Casimir bounds for Mn₉ as a 9-site fragment of the face-centred cubic lattice

Sites 1, 2, 5 are Mn⁴⁺ (s = 3/2); sites 3, 4, 6, 7, 8, 9 are Mn³⁺ (s = 2). H = Σ J Sᵢ·Sⱼ over 13 bonds (model values, cm⁻¹):
J = 40 on 1–2, 3–5, 4–5, 5–6, 5–8
J = 12 on 3–4, 6–8
J = −10 on 1–3, 2–4
J = −8 on 3–6, 4–8, 6–7, 8–9
Bound E₀, the lowest of its 1,000,000 energies, by splitting H into solvable pieces.

Bounds are rounded outwards (lower ones down, upper ones up). Gaps, the slack and its shares come from the printed numbers.

If H is a sum of pieces, E₀ is at least the sum of their lowest eigenvalues. S(A) sums the spins on the sites A, so S(A)² = Σ s(s+1) + 2Σ Sᵢ·Sⱼ. Two such spins of sizes a and b, coupled to c (written a ⊗ b → c), have S(A)·S(B) = [c(c+1) − a(a+1) − b(b+1)]/2. Images are under (1 2)(3 4)(6 8)(7 9).

Minimizing each bond, E₀ ≥ −40×(3/2)×(3/2 + 1) − 2×10×(3/2)×2 − 2×12×2×(2 + 1) − 4×40×(3/2)×(2 + 1) − 4×8×2×2 = −1202. That would need S₅·S(3,4,6,8) = −4×4.5 = −18, below its minimum −13.5.

A star is a site with some of its neighbours. A linear program shares the couplings among stars:
  34 S₅·S(3,4,6,8) ≥ −34×(3/2)×(8 + 1) = −459
  6 S₃·S(4,5) ≥ −6×2×(7/2 + 1) = −54; likewise S₄·S(3,5)
  6 S₆·S(5,8) ≥ −6×2×(7/2 + 1) = −54; likewise S₈·S(5,6)
  40 S₁·S₂ ≥ −40×(3/2)×(3/2 + 1) = −150
  −10 S₁·S₃ ≥ −10×(3/2)×2 = −30; likewise S₂·S₄
  −8 S₃·S₆ ≥ −8×2×2 = −32; likewise S₄·S₈
  −8 S₆·S₇ ≥ −8×2×2 = −32; likewise S₈·S₉
Pairs in several pieces get their full J: 2×6 = 12 on 3–4, 6–8; 34 + 6 = 40 on 3–5, 5–6 (and pairs equivalent by symmetry). So E₀ ≥ −459 − 2×54 − 2×54 − 150 − 2×30 − 2×32 − 2×32 = −1013. No weights do better: ⟨Sᵢ·Sⱼ⟩ = −3.75 on 1–2, 5–6, 5–8; 3 on 1–3, 2–4; −6 on 3–4; −3 on 3–5, 4–5; 4 on 3–6, 4–8, 6–7, 8–9; −5.25 on 6–8 obeys all such inequalities at this energy. But it makes S(5,6,8)² = 15.75 + 2×(−2×3.75 − 5.25) = −9.75, below its minimum 0.75.

Adding triangles:
  28 S₅·S(3,4,6,8) ≥ −28×(3/2)×(8 + 1) = −378
  6 S(3,4,5)² ≥ 6×(1/2)×(3/2) = 4.5
  6 S(5,6,8)² ≥ 6×(1/2)×(3/2) = 4.5
  40 S₁·S₂ ≥ −40×(3/2)×(3/2 + 1) = −150
  −10 S₁·S₃ ≥ −10×(3/2)×2 = −30; likewise S₂·S₄
  −8 S₃·S₆ ≥ −8×2×2 = −32; likewise S₄·S₈
  −8 S₆·S₇ ≥ −8×2×2 = −32; likewise S₈·S₉
Pairs in several pieces get their full J: 28 + 12 = 40 on 3–5, 5–6 (and pairs equivalent by symmetry). Subtract the squares' s(s+1) terms, 12×3.75 + 24×6 = 189. So E₀ ≥ −378 + 4.5 + 4.5 − 150 − 2×30 − 2×32 − 2×32 − 189 = −896. Bicliques such as S(3,8)·S(4,5,6) gain nothing.

S(A)², S(B)² and S(A)·S(B) commute, so mixed pieces are solvable too, bonded or not:
  40 S₅·S(3,4,6,8) + 4.25 S(3,4,6,8)² is least at 3/2 ⊗ 7 → 11/2: 40×(−12) + 4.25×56 = −242
  −3.3 S(1,2)·S(6,8) + 20 S(1,2)² is least at 0 ⊗ 4 → 4: −3.3×0 + 20×0 = 0
  −4.4 S(3,4)·S(6,8) + 1.75 S(3,4)² + 1.75 S(6,8)² is least at 4 ⊗ 4 → 8: −4.4×16 + 1.75×20 + 1.75×20 = −0.4
  −5.9 S₃·S(1,6) + 1.65 S(1,6)² is least at 2 ⊗ 7/2 → 11/2: −5.9×7 + 1.65×15.75 = −15.3125 [2 images]
  −4.1 S₃·S(1,8) + 1.65 S(1,8)² is least at 2 ⊗ 3/2 → 7/2: −4.1×3 + 1.65×3.75 = −6.1125 [2 images]
  −6.2 S₃·S₆ ≥ −6.2×2×2 = −24.8; likewise S₄·S₈
  −8 S₆·S₇ ≥ −8×2×2 = −32; likewise S₈·S₉
Pairs in several pieces get their full J: −4.1 − 5.9 = −10 on 1–3; 3.3 − 3.3 = 0 on 1–6, 1–8; 8.5 + 3.5 = 12 on 3–4, 6–8; 8.5 − 4.4 − 5.9 − 6.2 = −8 on 3–6; 8.5 − 4.1 − 4.4 = 0 on 3–8 (and pairs equivalent by symmetry). Subtract the squares' s(s+1) terms, 46.6×3.75 + 30.6×6 = 358.35. So E₀ ≥ −242 − 0.4 − 2×15.3125 − 2×6.1125 − 2×24.8 − 2×32 − 358.35 = −757.2.

Any state's mean energy bounds E₀ from above. A collinear state with 2, 5 down frustrates 2–4, 3–4, 6–8 and gives −4×120 − 90 − 4×32 − 30 + 30 + 2×48 = −602. In a coupled state Sᵢ acts as gᵢS(A) (projection theorem), with g = 1 at first. Joining A to B adds the energy K times the product S(A)·S(B), where K = Σ J gᵢgⱼ over the bonds between them:
  Align S(3,4,6,8) to 8: g = 1/4, inner bonds 2×12×4 − 2×8×4 = 32.
  Align S(7,9) to 4: g = 1/2.
  S₁ with S₂, 3/2 ⊗ 3/2 → 0: product (0 − 3.75 − 3.75)/2 = −3.75, K = 40, energy −150.
  S(3,4,6,8) with S₅, 8 ⊗ 3/2 → 13/2: product (48.75 − 72 − 3.75)/2 = −13.5, K = 4×40×(1/4) = 40, energy −540; g scales by (72 − 13.5)/48.75 = 6/5 and −1/5.
  S(3,4,5,6,8) with S(7,9), 13/2 ⊗ 4 → 21/2: product (120.75 − 48.75 − 20)/2 = 26, K = −2×8×(3/10)×(1/2) = −2.4, energy −62.4.
So E₀ ≤ 32 − 150 − 540 − 62.4 = −720.4, with S = 21/2 carried by S(3…9).

method | certified E₀ | relative gap to −729.74
13 bonds | ≥ −1202.00 | 65%
+ 57 stars | ≥ −1013.00 | 39%
+ 4 triangles | ≥ −896.00 | 23%
+ 8 bicliques | ≥ −896.00 | 23%
11 pieces as above | ≥ −757.20 | 3.8%
best mixed pieces found (0.6 s) | ≥ −754.24 | 3.4%
SDP, ⟨O†O⟩ ≥ 0 for O linear in the spins (20 moments, <0.1 s) | ≥ −988.61 | 35%
SDP, O quadratic (366 moments, 0.2 s) | ≥ −732.61 | 0.39%
collinear | ≤ −602.00 | 18%
coupled | ≤ −720.40 | 1.3%
matrix-product state (41 multiplets kept, S = 21/2, 1 s) | ≤ −729.74 | 0

Uncertified ⟨Sᵢ·Sⱼ⟩, averaged over images, in the matrix-product state (coupled state in brackets): −3.58 (−3.75) on 1–2, 0.98 (0.00) on 1–3, 3.39 (4.00) on 3–4, −3.26 (−3.38) on 3–5, 3.91 (4.00) on 3–6, −3.36 (−3.38) on 5–6, 3.91 (3.90) on 6–7, 3.96 (4.00) on 6–8. The last split's slack, −729.74 + 757.2 = 27.46, divides among its pieces by how far their means in that state (from unrounded correlations) exceed their minima:
piece | mean | minimum | share with images
−5.9 S₃·S(1,6) + 1.65 S(1,6)² | −11.55 | −15.3125 | 27%
40 S₅·S(3,4,6,8) + 4.25 S(3,4,6,8)² | −235.1 | −242 | 25%
−4.1 S₃·S(1,8) + 1.65 S(1,8)² | −3.54 | −6.1125 | 19%
−3.3 S(1,2)·S(6,8) + 20 S(1,2)² | 4.8 | 0 | 17%
−8 S₆·S₇ | −31.29 | −32 | 5%
−6.2 S₃·S₆ | −24.27 | −24.8 | 4%
−4.4 S(3,4)·S(6,8) + 1.75 S(3,4)² + 1.75 S(6,8)² | 0.20 | −0.4 | 2%
Rounding makes the shares total 99%.